Randomly cut springs in a harmonic comb: the zero-point energy

Atoms of mass 1 on the infinite comb (a backbone of A sites, each with one B site hanging from it) have one displacement x each. An A site (1/2 of all) has 2 backbone bonds and 1 tooth bond, and a B site has 1 tooth bond. A bond costs ½K(x_i − x_j)², with K = 1 (backbone) and 1 (tooth), and each site has a tether x². Independently, with probability 1/2, each tooth bond is removed.
Bound the quantum ground-state energy per atom, e, with ħ = 1.

Bounds and ranges, including those in percent, are rounded outwards (lower ends down, upper ends up). Gaps and other percentages come from the printed bounds.

Let ξ = 1 or 0 be the factor on a tooth bond's stiffness, so that ξ_k = ⟨ξᵏ⟩ = 1/2 for every k ≥ 1. With D the force-constant matrix in mass-weighted coordinates, e = ½ tr √D per atom. This is 0.977380 to 0.977381 if every ξ = 1, and 0.845224 to 0.845225 if every ξ = 0. It is jointly concave in the ξ's and, as a trace norm, jointly convex in their square roots. By Jensen's inequality, the uniform crystal with ξ = 1/2 gives e ≤ 0.9161, and that with ξ = 1/4 = ⟨√ξ⟩² gives e ≥ 0.8820. Raising one ξ lowers D^(−1/2), and with it the slope of e in any other, so e is also concave in the probability. Two pure domains thus give e ≥ 1/2 × 0.977380 + 1/2 × 0.845224 ≥ 0.9113.

At most μ₀ = 1 mode per atom can have ω > 0. The moments μ_k = tr Dᵏ per atom are sums over closed walks on the springs. Staying on one has the weight K(1/m_i + 1/m_j), and stepping to another at the same atom ±K/m (a tether is a spring with one end fixed). Using one tooth bond j times brings a factor ξ_j:
μ₁ = 3 + ξ₁ = 7/2
μ₂ = 11 + 6ξ₁ + 2ξ₂ = 15
μ₃ = 48 + 33ξ₁ + 18ξ₂ + 4ξ₃ = 151/2
μ₄ = 235 + 192ξ₁ + 124ξ₂ + 2ξ₁² + 48ξ₃ + 8ξ₄ = 843/2

Now 2e sums ω over the modes, and μ_k sums ω²ᵏ. By Hölder's inequality, e ≤ ½√(μ₀μ₁) ≤ 0.9355 and e ≥ ½√(μ₁³/μ₂) ≥ 0.8453. Polynomials that are nonnegative for ω ≥ 0 and have no odd power beyond ω, summed over the modes, do better:
(ω − 1.5)²(ω − 2.5)²(ω² + 8ω + 19.75) = ω⁶ − 20.75ω⁴ + 238.1875ω² − 480ω + 277.734375 ≥ 0, so 960e ≤ 277.734375μ₀ + 238.1875μ₁ − 20.75μ₂ + μ₃, or e ≤ 0.9122.
ω(ω − 1.5)²(ω − 2.5)²(316ω³ + 2528ω² + 7201ω + 7680) = 316ω⁸ − 5597ω⁶ + 36387.25ω⁴ − 129135.9375ω² + 108000ω ≥ 0, so 216000e ≥ 129135.9375μ₁ − 36387.25μ₂ + 5597μ₃ − 316μ₄, or e ≥ 0.9053.

Such polynomials with n double roots need the moments up to μ_2n, and the best roots are Gauss nodes. The moments are exact, from an expansion in the fluctuations of ξ with the listed number of terms.
n | μ_2n/μ_(2n−1) | terms | e ≥ | e ≤ | gap/upper bound | seconds from n − 1 to n
2 | 5.58 | 24 | 0.9066 | 0.9121 | 0.60% | 0.003
3 | 6.15 | 60 | 0.91096 | 0.91138 | 0.046% | 0.002
4 | 6.39 | 122 | 0.911311 | 0.911346 | 0.0038% | 0.003
5 | 6.52 | 238 | 0.911341 | 0.911344 | 0.00033% | 0.003
In all, 0.911341 ≤ e ≤ 0.911344.

The random mixture lies 0.004% to 0.005% above two pure domains. At other probabilities, with n = 15:
probability | μ₁ | μ₂ | e ≥ | e ≤ | excess over domains
0.1 | 3.9 | 18.2 | 0.964179 | 0.964180 | 0.001% to 0.002%
0.25 | 3.75 | 17 | 0.944372 | 0.944373 | 0.003% to 0.004%
0.75 | 3.25 | 13 | 0.878294 | 0.878295 | 0.003% to 0.004%
0.9 | 3.1 | 11.8 | 0.858455 | 0.858456 | 0.001% to 0.002%